Diffusion coefficient of a generalized exclusion process with up to 3 particles a site

Each site of an infinite chain holds 0 to 3 particles. Strings of adjacent sites change at these rates:
10 ⇌ 01: 1 both ways
11 ⇌ 02: 2 forward, 1 back
12 ⇌ 03: 1/2 forward, 1 back
20 ⇌ 11: 1 forward, 2 back
21 ⇌ 12: 3 both ways
22 ⇌ 13: 1/2 forward, 2 back
30 ⇌ 21: 1 forward, 1/2 back
31 ⇌ 22: 2 forward, 1/2 back
32 ⇌ 23: 2 both ways
In equilibrium the sites are independent, and 0, 1, 2, 3 have probabilities 1/5, 1/5, 2/5, 1/5. Particles are conserved, so there is no gap: if nothing else is conserved, hydrodynamics predicts that a wave of small wave number k relaxes at the rate Dk². Bound the Green–Kubo coefficient D.

Bounds are rounded outwards (lower ones down, upper ones up). Percentages come from the printed bounds, and the one after “at least” is rounded down.

The density is 8/5, and the particle number's variance per site is χ = 26/25. By the Varadhan–Spohn formula, Dχ is the infimum of ΣPc(d + δG)². The sum is over the forward moves, of probability P, rate c and particle displacement d, and δG is the change in any weighted count G of local patterns. G = 0 gives Dχ ≤ (1/25) + (1/25)(2) + (2/25)(1/2) + (2/25) + (2/25)(3) + (4/25)(1/2) + (1/25) + (1/25)(2) + (2/25)(2) = 21/25, so D ≤ 21/26.

Upper bounds. Let N count a pattern, with * for any site. Scaling one count optimally removes b²/A, where b = ΣPc·d·δG and A = ΣPc·δG². For G = N(23) − N(32), the flux Pc splits by (d, δG) as (1, −1): 78/625, (1, 0): 301/625, (1, 1): 124/625, (1, 2): 22/625. The distinct gains from a pattern of up to 2 sites that contains no 0, alone or less its mirror image:
G | b | A | D ≤
N(12) | 2/25 | 232/625 | 0.7912
N(13) | −3/125 | 157/625 | 0.8055
N(23) | 9/125 | 143/625 | 0.7860
N(12) − N(21) | 4/25 | 76/125 | 0.7673
N(13) − N(31) | −6/125 | 248/625 | 0.8022
N(23) − N(32) | 18/125 | 58/125 | 0.7648
Together, N(23) − N(32), N(13) − N(31) and N(12) − N(21) have A = [[290,−202,206], [−202,248,−212], [206,−212,380]]/625 and b = (18/125, −6/125, 4/25). The weights −A⁻¹b = (−0.443, −0.496, −0.300) remove b·A⁻¹b, and give D ≤ 0.7232.

Lower bounds. Take other reversible rates a, of either sign, on the same moves, such that forward minus backward rates in a window equal h(window less its last site) − h(window less its first). Then ΣPa·δG = 0 for every G, and Cauchy–Schwarz gives Dχ ≥ (ΣPad)²/Σ(Pa²/c).
With each rule padded to 2 sites, take a = 4 for 11→02, 2 for 12→03, 2 for 20→11, 4 for 21→12, 1 for 22→13, 4 for 30→21, 4 for 31→22, 2 for 32→23, and otherwise 0. Then h = 2[2] + 4[3], where brackets test a pattern. So Dχ ≥ (36/25)²/(236/75), and D ≥ 486/767.

Optimizing over all patterns, or all such rates, within a window:
sites | independent choices of a | D ≥ | D ≤ | seconds
2 | 3 | 0.63369 | 0.7232 | <0.01
3 | 3 | 0.63369 | 0.7161 | 0.05
4 | 24 | 0.7053 | 0.7150 | 1
5 | 78 | 0.7072 | – | 1

So 0.7072 ≤ D ≤ 0.7150, a width of 1.1% of the upper bound. The uncorrelated estimate G = 0 is too high by at least 12%. With the same rates at other densities (a on 4 sites, G on 3):
density | bound from G = 0 | D ≥ | D ≤
120/829 | 0.7631 | 0.7449 | 0.7456
24/43 | 0.6757 | 0.6161 | 0.6190
120/49 | 1.313 | 1.241 | 1.253
2520/901 | 1.756 | 1.741 | 1.743